A moment hierarchy for spins 3/2 on a tube of 5 stacked triangles

All 15 sites have spin s = 3/2. H = Σ J Sᵢ·Sⱼ over 27 bonds:
J = 1 on 1–2, 1–3, 1–4, 2–3, 2–5, 3–6, 4–5, 4–6, 4–7, 5–6, 5–8, 6–9, 7–8, 7–9, 7–10, 8–9, 8–11, 9–12, 10–11, 10–12, 10–13, 11–12, 11–14, 12–15, 13–14, 13–15, 14–15
It has 1.1×10⁹ states and 12 site symmetries. Enclose its ground-state energy E₀.

Bounds are rounded outwards (lower ones down, upper ones up). Gaps and percentages come from the printed bounds.

Luttinger–Tisza. As a matrix, J + diag(μ) ⪰ 0 for μ = 2 on {1,2,3,13,14,15} and 3 on {4…12}. Then H + ½Σ μSᵢ² is a sum of squares, and E₀ ≥ −½Σ μ s(s+1) = −½(6×2×3.75 + 9×3×3.75) ≥ −73.125. With s² instead, unentangled states have ⟨H⟩ ≥ −43.875.

Or split H into solvable pieces and their symmetry images, and add up the minima. S(A) sums the spins on the sites A:
  0.5 S(1,2,3)² ≥ 0.5×(1/2)×(3/2) = 0.375; likewise S(13,14,15)²
  S₄·S(1,7) ≥ −(3/2)×(3 + 1) = −6; likewise S₅·S(2,8), S₆·S(3,9), S₁₀·S(7,13), S₁₁·S(8,14) and S₁₂·S(9,15)
  0.5 S(4,5,6)² ≥ 0.5×(1/2)×(3/2) = 0.375; likewise S(10,11,12)²
  0.5 S(7,8,9)² ≥ 0.5×(1/2)×(3/2) = 0.375
Subtract the squares' s(s+1) terms, 7.5×3.75 = 28.125. So E₀ ≥ 2×0.375 − 6×6 + 2×0.375 + 0.375 − 28.125 = −62.25. Luttinger–Tisza's optimum would make S₄·S(1,7) ≈ −7.5, below its minimum.

From above, couple spins of sizes a and b to c (a ⊗ b → c), step by step. In a coupled state Sᵢ acts as gᵢS(A) (projection theorem), with g = 1 at first. Joining A to B adds the energy K times the product S(A)·S(B), where K = Σ J gᵢgⱼ over the bonds between them:
  Align S(1,7,13) to 9/2: g = 1/3.
  Align S(2,8,14) to 9/2: g = 1/3.
  Align S(3,9,15) to 9/2: g = 1/3.
  Align S(4,10) to 3: g = 1/2.
  Align S(5,11) to 3: g = 1/2.
  Align S(6,12) to 3: g = 1/2.
  S(3,9,15) with S(6,12), 9/2 ⊗ 3 → 3/2: product (3.75 − 24.75 − 12)/2 = −16.5, K = 4×1×(1/3)×(1/2) = 2/3, energy −11; g scales by (24.75 − 16.5)/3.75 = 11/5 and −6/5.
  S(2,8,14) with S(5,11), 9/2 ⊗ 3 → 3/2: product (3.75 − 24.75 − 12)/2 = −16.5, K = 4×1×(1/3)×(1/2) = 2/3, energy −11; g scales by (24.75 − 16.5)/3.75 = 11/5 and −6/5.
  S(2,5,8,11,14) with S(3,6,9,12,15), 3/2 ⊗ 3/2 → 2: product (6 − 3.75 − 3.75)/2 = −0.75, K = 3×1×(11/15)×(11/15) + 2×1×(−3/5)×(−3/5) = 7/3, energy −1.75; g scales by 1/2 and 1/2.
  S(2,3,5,6,8,9,11,12,14,15) with S(4,10), 2 ⊗ 3 → 5: product (30 − 6 − 12)/2 = 6, K = 4×1×(−3/10)×(1/2) = −0.6, energy −3.6; g scales by (6 + 6)/30 = 2/5 and 3/5.
  S(1,7,13) with S(2…6,8…12,14,15), 9/2 ⊗ 5 → 1/2: product (0.75 − 24.75 − 30)/2 = −27, K = 6×1×(11/75)×(1/3) + 4×1×(3/10)×(1/3) = 52/75, energy −18.72.
So E₀ ≤ −2×11 − 1.75 − 3.6 − 18.72 = −46.07, with S = 1/2.

Matrix-product states of spin 1/2 keeping 10, 30, 100 and 300 multiplets (15 s) certify E₀ ≤ −52.406, −52.960, −53.019 and −53.020. From below, minimize ⟨H⟩ over moments that obey ⟨O†O⟩ ≥ 0 for O in a growing span of operators, and two commutator conditions that any ground state meets. Quadratics are Sᵢ·Sⱼ, Sᵢ×Sⱼ and the symmetric traceless tensors SᵢᵃSⱼᵇ (also with i = j). Gaps are relative to the best trial energy, −53.020:
  the identity and the 15 spins, which is Luttinger–Tisza with the best μ (15 moments, <0.1 s): E₀ ≥ −73.125, gap 38%
  + quadratics on the 27 bonds (167 moments, 0.1 s): E₀ ≥ −55.215, gap 4.1%
  + quadratics on 60 pairs within distance 2 (402 moments, 0.4 s): E₀ ≥ −54.797, gap 3.4%
  + quadratics on all 105 pairs (547 moments, 1 s): E₀ ≥ −54.681, gap 3.1%
  + ⟨[H, Sᵢ·Sⱼ×Sₖ]⟩ = 0 (547 moments, 1 s): E₀ ≥ −54.640, gap 3.1%
  + ⟨[O†, [H, O]]⟩ ≥ 0 (547 moments, 4 s): E₀ ≥ −54.405, gap 2.6%
  + Sᵢ(Sⱼ·Sₖ) and Sᵢ·Sⱼ×Sₖ on connected sites (2704 moments, 19 s): E₀ ≥ −53.531, gap 0.96%
So −3.5688 ≤ E₀/15 ≤ −3.5346. Entanglement gains at least −43.875 + 53.02 = 9.145, and the enclosure's width, 0.511, is 5.6% of that.

The quadratics gain 18.444 in reaching −54.681. That bound falls to −56.153 (8% of the gain lost) without Sᵢ·Sⱼ, falls to −65.393 (58% of the gain lost) without Sᵢ×Sⱼ and falls to −54.688 (under 1% of the gain lost) without the tensors.

Uncertified mean ⟨Sᵢ·Sⱼ⟩ in the last relaxation (trial state in brackets), for 75 of the 105 pairs:
  distance 1: −1.52 (−1.48) on 6 pairs like 1–2, −2.81 (−2.79) on 6 pairs like 1–4, −1.32 (−1.31) on 6 pairs like 4–5, −2.59 (−2.58) on 6 pairs like 4–7, −1.36 (−1.34) on 3 pairs like 7–8
  distance 2: 1.11 (1.10) on 12 pairs like 1–5, 1.95 (1.97) on 6 pairs like 1–7
  distance 3: −0.99 (−1.00) on 12 pairs like 1–8
  distance 4: 0.82 (0.84) on 12 pairs like 1–11
  distance 5: −0.79 (−0.82) on 6 pairs like 1–14
The pieces' gap of 17% arises as the trial state's unrounded correlations give 0.5 S(1,2,3)² ≈ 1.17 against 0.375, S₄·S(1,7) ≈ −5.37 against −6, 0.5 S(4,5,6)² ≈ 1.7 against 0.375 and 0.5 S(7,8,9)² ≈ 1.6 against 0.375.

With ⟨H⟩ at most the trial energy, quadratics and commutators certify that in any ground state ⟨Sᵢ·Sⱼ⟩, averaged over the 6 pairs like 4–5, is in [−1.49, −1.12], out of [−3.75, 2.25]. Likewise S(S+1) ≤ 7.1, so the total spin is at most 3/2.